Bazley's bounds for two electrons on a 3-sphere

Two electrons on the surface of a 3-sphere in ℝ⁴ have H = −½(∇₁² + ∇₂²) + V, with V = 2/r along the chord r, for unit radius. For a radius of 2 bohr the energy is E/4 hartree. E is the second level of symmetry ³P°, whose states are functions of r times z₁ − z₂.

Bounds are rounded outwards (lower ones down, upper ones up). Gaps and other percentages come from the printed numbers.

Write the state as f(r) times the free state with orbital momenta 0 and 1. On f, H = 3/2 + K + V, and means ⟨…⟩ have the weight r⁴(4 − r²)^(1/2) on [0, 2]. Here Krᵏ = ¼k(k + 6) rᵏ − k(k + 3) rᵏ⁻², so Kr² = −10 + 4r² and Kr⁴ = −28r² + 10r⁴. ⟨Krᵏ⟩ = 0 and ⟨r⟩ = μ = (512/105)/π ≈ 1.552140 give ⟨r⁻¹⟩ = (7/16)μ, ⟨r²⟩ = 5/2, ⟨r³⟩ = (8/3)μ, ⟨r⁴⟩ = 7, ⟨r⁵⟩ = (256/33)μ, ⟨r⁶⟩ = 21, ⟨r⁷⟩ = (10240/429)μ, ⟨r⁸⟩ = 66 and ⟨r⁹⟩ = (32768/429)μ.

K has eigenfunctions f₀ = 1, f₁ = 1 − (2/5)r² and f₂ = 1 − r² + (3/14)r⁴, at 0, 4 and 10, and ⟨f₁²⟩ = ⟨1 − (4/5)r² + (4/25)r⁴⟩ = 1 − 2 + 28/25 = 3/25 and ⟨f₂²⟩ = ⟨1 − 2r² + (10/7)r⁴ − (3/7)r⁶ + (9/196)r⁸⟩ = 1 − 5 + 10 − 9 + 297/98 = 3/98. If P projects on the first n, Schwarz's inequality gives Bazley's V ≥ P(PV⁻¹P)⁻¹P. K plus this smaller operator is an n × n matrix with all other levels untouched, so its levels are lower bounds. V⁻¹ = r/2 needs
⟨f₀|r|f₀⟩ = ⟨r⟩ = μ
⟨f₀|r|f₁⟩ = ⟨r − (2/5)r³⟩ = μ − (16/15)μ = −(1/15)μ
⟨f₁|r|f₁⟩ = ⟨r − (4/5)r³ + (4/25)r⁵⟩ = μ − (32/15)μ + (1024/825)μ = (89/825)μ
⟨f₀|r|f₂⟩ = ⟨r − r³ + (3/14)r⁵⟩ = μ − (8/3)μ + (128/77)μ = −(1/231)μ
⟨f₁|r|f₂⟩ = ⟨r − (7/5)r³ + (43/70)r⁵ − (3/35)r⁷⟩ = μ − (56/15)μ + (5504/1155)μ − (2048/1001)μ = −(19/1365)μ
⟨f₂|r|f₂⟩ = ⟨r − 2r³ + (10/7)r⁵ − (3/7)r⁷ + (9/196)r⁹⟩ = μ − (16/3)μ + (2560/231)μ − (10240/1001)μ + (24576/7007)μ = (557/21021)μ.
Normalized, V⁻¹ ≈ [[0.7761, −0.1494, −0.01920], [−0.1494, 0.6977, −0.1782], [−0.01920, −0.1782, 0.6717]], which is inverted before rounding.
For n = 2, inverting and adding K gives [[1.344, 0.288], [0.288, 5.495]], with second eigenvalue 3.4195 + √(2.0755² + 0.288²) ≈ 5.515 < 10, so E − 3/2 ≥ 5.514.
For n = 3, inverting and adding K gives [[1.3535, 0.3214, 0.1240], [0.3214, 5.6139, 0.4374], [0.1240, 0.4374, 11.6082]], with second eigenvalue 5.605 < 18, so E − 3/2 ≥ 5.604.

From above, ⟨1/r − (2/5)r⟩ = (7/16)μ − (2/5)μ = (3/80)μ and ⟨1/r − (4/5)r + (4/25)r³⟩ = (7/16)μ − (4/5)μ + (32/75)μ = (77/1200)μ give the Ritz matrix [[1.358, 0.336], [0.336, 5.660]], with second eigenvalue 3.509 + √(2.151² + 0.336²) ≈ 5.686. Here are the bounds on E − 3/2, with gaps relative to V's shift of this level, about 1.63.
n | lower | upper | gap
2 | 5.514 | 5.687 | 11%
3 | 5.604 | 5.637 | 2.0%
4 | 5.621 | 5.633 | 0.74%
8 | 5.63032 | 5.63119 | 0.053%
16 | 5.631075 | 5.631140 | 0.0040%
32 | 5.6311332 | 5.6311378 | 0.00028%
The last step divides the gap by 0.0040/0.00028 ≈ 14 ≈ 2^3.8, and 98% of the rest is the lower bound's, measured from the middle of the final enclosure. Even functions miss the cusp f′(0)/f(0) = 1/2. Inner projections and Rayleigh–Ritz on 6 powers of r, odd ones included (20 ms), give 5.6311376847 ≤ E − 3/2 ≤ 5.6311376869. Altogether 7.1311376847 ≤ E ≤ 7.1311376869.